The hyperfine ground state of an organic radical with 9 nuclei

A spin 1/2, S₁, has H = Σ A S₁·I (model values, MHz) with 2 × ¹H (I = 1/2, A = 12), 2 × ¹⁹F (I = 1/2, A = 8), 2 × ²H (I = 1, A = −5), 2 × ¹H (I = 1/2, A = −10) and 1 × ¹³C (I = 1/2, A = −40). Bound the lowest energy E₀.

Bounds are rounded outwards (lower ones down, upper ones up), term by term in the sums for δ. Errors come from the printed bounds.

E₀ is at least the sum of the minima of H's parts, and for spins a ≤ b a dot product lies between −a(b+1) and ab. Nucleus by nucleus, E₀ ≥ −2×12×(1/2)×(1/2 + 1) − 2×8×(1/2)×(1/2 + 1) − 2×5×(1/2)×1 − 2×10×(1/2)×(1/2) − 40×(1/2)×(1/2) = −50.

Call the groups' total spins S₂ to S₆. A star of bonds has no sign problem, so by Perron–Frobenius the ground state has each at its largest size, K = 2×1/2 = 1 for S₂, 2×1/2 = 1 for S₃, 2×1 = 2 for S₄, 2×1/2 = 1 for S₅ and 1/2 for S₆. Lieb–Mattis gives its total spin, S = |1 + 1 − 2 − 1 − 1/2 − 1/2| = 2. The collinear state gives E₀ ≤ −(1/2)×(12×1 + 8×1 + 5×2 + 10×1 + 40×1/2) = −30, and group by group E₀ ≥ −12×(1/2)×(1 + 1) − 8×(1/2)×(1 + 1) − 5×(1/2)×2 − 10×(1/2)×1 − 40×(1/2)×(1/2) = −40.

Slice the couplings into nested layers, each with one coupling to a sum of spins S(…):
  4 S₁·S₂ ≥ −4×(1/2)×(1 + 1) = −4
  8 S₁·S(2,3) ≥ −8×(1/2)×(2 + 1) = −12
  −5 S₁·S₄ ≥ −5×(1/2)×2 = −5
  −10 S₁·S₅ ≥ −10×(1/2)×1 = −5
  −40 S₁·S₆ ≥ −40×(1/2)×(1/2) = −10
So E₀ ≥ −36.

The negative couplings give at least −20, and the positive ones can be treated better. For spin 1/2 and A > 0 the ground state has every group up and the central spin down, mixed with single flip-flops. Its energy is −ΣAK/2 − δ, where the secular equation reads δ = Σ A²K/(2ΣAK + 2δ − A). Here 2ΣAK = 40 and A²K = 12²×1 = 144, 8²×1 = 64. The right side falls with δ, so upper and lower bounds alternate, starting from half the largest A:
  δ ≤ 6 gives δ ≥ 144/40 + 64/44 ≥ 3.6 + 1.454 = 5.054
  δ ≥ 5.054 gives δ ≤ 144/38.108 + 64/42.108 ≤ 3.779 + 1.52 = 5.299
  δ ≤ 5.299 gives δ ≥ 144/38.598 + 64/42.598 ≥ 3.7307 + 1.5024 = 5.2331
  δ ≥ 5.2331 gives δ ≤ 144/38.4662 + 64/42.4662 ≤ 3.7436 + 1.5071 = 5.2507
So E₀ ≥ −20 − (40/4 + 5.2507) = −35.2507.

From above, couple spins of sizes a and b to c (a ⊗ b → c), step by step. In a coupled state Sᵢ acts as gᵢS(X) (projection theorem), with g = 1 at first. Joining X to Y adds the energy G times the product S(X)·S(Y), where G = Σ A gᵢgⱼ over the bonds between them:
  Align S(1,4,5,6) to 4: g = 1/8 for spin 1/2, 1/4 for spin 1 and 1/2 for spin 2, inner bonds −5×1 − 10×0.5 − 40×0.25 = −20.
  Align S(2,3) to 2: g = 1/2.
  S(1,4,5,6) with S(2,3), 4 ⊗ 2 → 2: product (6 − 20 − 6)/2 = −10, G = 12×(1/8)×(1/2) + 8×(1/8)×(1/2) = 1.25, energy −12.5.
So E₀ ≤ −20 − 12.5 = −32.5, with S = 2.

Diagonalizing 67 states certifies −33.709 ≤ E₀ ≤ −33.708 MHz. Measured from the upper end, and relative to the 3.708 that it gains below the collinear state, the errors are 439% for nuclei, 170% for groups, 62% for layers, 42% for δ and 33% for the coupled state. At total Sᶻ = 2, ⟨Sᶻ⟩ ≈ 0.323 for S₁, −0.623 for S₂, −0.642 for S₃, 1.786 for S₄, 0.809 for S₅ and 0.348 for S₆, which add up to it apart from rounding.